Local energies for hard-core bosons on a strip of four triangles

The bonds ⟨ij⟩ are 1–2, 1–3, 2–3, 2–4, 3–4, 3–5, 4–5, 4–6, 5–6. N bosons, at most one to a site, have H = Σ [V nᵢnⱼ − t(bᵢ†bⱼ + bⱼ†bᵢ)]. Enclose the lowest eigenvalue E₀ for
  (a) N = 2; t = 1 on 1–2, 5–6, 3 on 2–4, 3–5 and 2 elsewhere; V = 6 on 3–4, −2 on 1–2, 2–3, 4–5, 5–6 and −1 elsewhere
  (b) N = 2; t = 2; V = 1
  (c) N = 2; t = 2 on 1–3, 4–6 and 1 elsewhere; V = 4 on 2–3, 4–5 and −4 elsewhere

Bounds are rounded outwards (lower ones down, upper ones up). Percentages come from the rounded numbers as printed.

(a) No off-diagonal element is positive, so by Perron–Frobenius some ground state is nonnegative and has every symmetry. Up to the site permutation (1 6)(2 5)(3 4), the amplitudes (with their weights) are ψ₁ on 110000 (2), ψ₂ on 101000 (2), ψ₃ on 100100 (2), ψ₄ on 100010 (2), ψ₅ on 100001 (1), ψ₆ on 011000 (2), ψ₇ on 010100 (2), ψ₈ on 010010 (1), ψ₉ on 001100 (1). The weight w counts the configurations that share an amplitude. H is symmetric for the squared norm Σ wψ², and ⟨H⟩ = Σ wψ(Hψ)/Σ wψ². On the amplitudes, H acts as
  (Hψ)₁ = −2ψ₁ − 2ψ₂ − 3ψ₃ − 2ψ₆
  (Hψ)₂ = −2ψ₁ − ψ₂ − 2ψ₃ − 3ψ₄ − ψ₆
  (Hψ)₃ = −3ψ₁ − 2ψ₂ − 2ψ₄ − 2ψ₅ − ψ₇ − 2ψ₉
  (Hψ)₄ = −3ψ₂ − 2ψ₃ − ψ₅ − 2ψ₇ − ψ₈
  (Hψ)₅ = −4ψ₃ − 2ψ₄
  (Hψ)₆ = −2ψ₁ − ψ₂ − 2ψ₆ − 2ψ₇ − 3ψ₈ − 3ψ₉
  (Hψ)₇ = −ψ₃ − 2ψ₄ − 2ψ₆ − ψ₇ − 2ψ₈ − 2ψ₉
  (Hψ)₈ = −2ψ₄ − 6ψ₆ − 4ψ₇
  (Hψ)₉ = −4ψ₃ − 6ψ₆ − 4ψ₇ + 6ψ₉
The row sums are −9, −9, −12, −9, −6, −13, −10, −12, −8, so E₀ ≥ −13 (Gershgorin).

For any positive ψ, the lowest level is a weighted average of the entry-by-entry ratios Hψ/ψ, as the overlap of ψ with that nonnegative ground state shows. So the least ratio is a lower bound (Barta), while ⟨H⟩ is an upper bound. ψ = (4, 4, 5, 4, 3, 6, 5, 6, 5) gives Hψ = (−43, −40, −49, −41, −28, −67, −52, −64, −46), with ratios of about −10.75, −10, −9.8, −10.25, −9.33, −11.17, −10.4, −10.67, −9.2. The least gives E₀ ≥ −67/6 ≥ −11.1667, and ⟨H⟩ = (−344 − 320 − 490 − 328 − 84 − 804 − 520 − 384 − 230)/(32 + 32 + 50 + 32 + 9 + 72 + 50 + 36 + 25) = −1752/169 ≤ −10.3668.

ψ = (12, 11, 13, 11, 7, 20, 15, 20, 14) gives Hψ = (−125, −114, −137, −116, −74, −207, −158, −202, −148), with ratios of about −10.42, −10.36, −10.54, −10.55, −10.57, −10.35, −10.53, −10.1, −10.57. The least gives E₀ ≥ −74/7 ≥ −10.5715, and ⟨H⟩ = (−3000 − 2508 − 3562 − 2552 − 518 − 8280 − 4740 − 4040 − 2072)/(288 + 242 + 338 + 242 + 49 + 800 + 450 + 400 + 196) ≤ −10.4066.

Hence −10.5715 ≤ E₀ ≤ −10.4066, a gap of 2.0% of the trial energy's depth below the best unsymmetrized configuration (at −2). Numerically (uncertified) E₀ ≈ −10.4092, so the lower bound has 98% of the slack.

(b) Now
  (Hψ)₁ = ψ₁ − 2ψ₂ − 2ψ₃ − 2ψ₆
  (Hψ)₂ = −2ψ₁ + ψ₂ − 2ψ₃ − 2ψ₄ − 2ψ₆
  (Hψ)₃ = −2ψ₁ − 2ψ₂ − 2ψ₄ − 2ψ₅ − 2ψ₇ − 2ψ₉
  (Hψ)₄ = −2ψ₂ − 2ψ₃ − 2ψ₅ − 2ψ₇ − 2ψ₈
  (Hψ)₅ = −4ψ₃ − 4ψ₄
  (Hψ)₆ = −2ψ₁ − 2ψ₂ + ψ₆ − 2ψ₇ − 2ψ₈ − 2ψ₉
  (Hψ)₇ = −2ψ₃ − 2ψ₄ − 2ψ₆ + ψ₇ − 2ψ₈ − 2ψ₉
  (Hψ)₈ = −4ψ₄ − 4ψ₆ − 4ψ₇
  (Hψ)₉ = −4ψ₃ − 4ψ₆ − 4ψ₇ + ψ₉
The row sums are −5, −7, −12, −10, −8, −9, −9, −12, −11, so E₀ ≥ −12.

ψ = (3, 3, 5, 5, 4, 4, 5, 6, 5) gives Hψ = (−21, −31, −50, −46, −40, −40, −45, −56, −51), with ratios of about −7, −10.33, −10, −9.2, −10, −10, −9, −9.33, −10.2. The least gives E₀ ≥ −31/3 ≥ −10.3334, and ⟨H⟩ = (−126 − 186 − 500 − 460 − 160 − 320 − 450 − 336 − 255)/(18 + 18 + 50 + 50 + 16 + 32 + 50 + 36 + 25) = −2793/295 ≤ −9.4677.

ψ = (7, 9, 15, 14, 12, 12, 14, 17, 16) gives Hψ = (−65, −87, −144, −134, −116, −114, −134, −160, −148), with ratios of about −9.29, −9.67, −9.6, −9.57, −9.67, −9.5, −9.57, −9.41, −9.25. The least gives E₀ ≥ −29/3 ≥ −9.6667, and ⟨H⟩ = (−910 − 1566 − 4320 − 3752 − 1392 − 2736 − 3752 − 2720 − 2368)/(98 + 162 + 450 + 392 + 144 + 288 + 392 + 289 + 256) ≤ −9.5167.

Hence −9.6667 ≤ E₀ ≤ −9.5167, a gap of 1.6% of the trial energy's depth below the best unsymmetrized configuration (at 0). Numerically E₀ ≈ −9.5184, so the lower bound has 99% of the slack.

(c) Now
  (Hψ)₁ = −4ψ₁ − ψ₂ − ψ₃ − 2ψ₆
  (Hψ)₂ = −ψ₁ − 4ψ₂ − ψ₃ − ψ₄ − ψ₆
  (Hψ)₃ = −ψ₁ − ψ₂ − ψ₄ − 2ψ₅ − ψ₇ − 2ψ₉
  (Hψ)₄ = −ψ₂ − ψ₃ − ψ₅ − 2ψ₇ − ψ₈
  (Hψ)₅ = −4ψ₃ − 2ψ₄
  (Hψ)₆ = −2ψ₁ − ψ₂ + 4ψ₆ − ψ₇ − ψ₈ − ψ₉
  (Hψ)₇ = −ψ₃ − 2ψ₄ − ψ₆ − 4ψ₇ − ψ₈ − ψ₉
  (Hψ)₈ = −2ψ₄ − 2ψ₆ − 2ψ₇
  (Hψ)₉ = −4ψ₃ − 2ψ₆ − 2ψ₇ − 4ψ₉
The row sums are −8, −8, −8, −6, −6, −2, −10, −6, −12, so E₀ ≥ −12.

ψ = (2, 2, 3, 2, 2, 2, 4, 2, 6) gives Hψ = (−17, −17, −26, −17, −16, −10, −33, −16, −48), with ratios of about −8.5, −8.5, −8.67, −8.5, −8, −5, −8.25, −8, −8. The least gives E₀ ≥ −26/3 ≥ −8.6667, and ⟨H⟩ = (−68 − 68 − 156 − 68 − 32 − 40 − 264 − 32 − 288)/(8 + 8 + 18 + 8 + 4 + 8 + 32 + 4 + 36) = −508/63 ≤ −8.0634.

ψ = (7, 7, 11, 7, 7, 5, 13, 7, 19) gives Hψ = (−56, −58, −86, −58, −58, −40, −108, −50, −156), with ratios of about −8, −8.29, −7.82, −8.29, −8.29, −8, −8.31, −7.14, −8.21. The least gives E₀ ≥ −108/13 ≥ −8.3077, and ⟨H⟩ = (−784 − 812 − 1892 − 812 − 406 − 400 − 2808 − 350 − 2964)/(98 + 98 + 242 + 98 + 49 + 50 + 338 + 49 + 361) ≤ −8.1185.

Hence −8.3077 ≤ E₀ ≤ −8.1185, a gap of 4.6% of the trial energy's depth below the best unsymmetrized configuration (at −4). Numerically E₀ ≈ −8.1264, so the lower bound has 96% of the slack.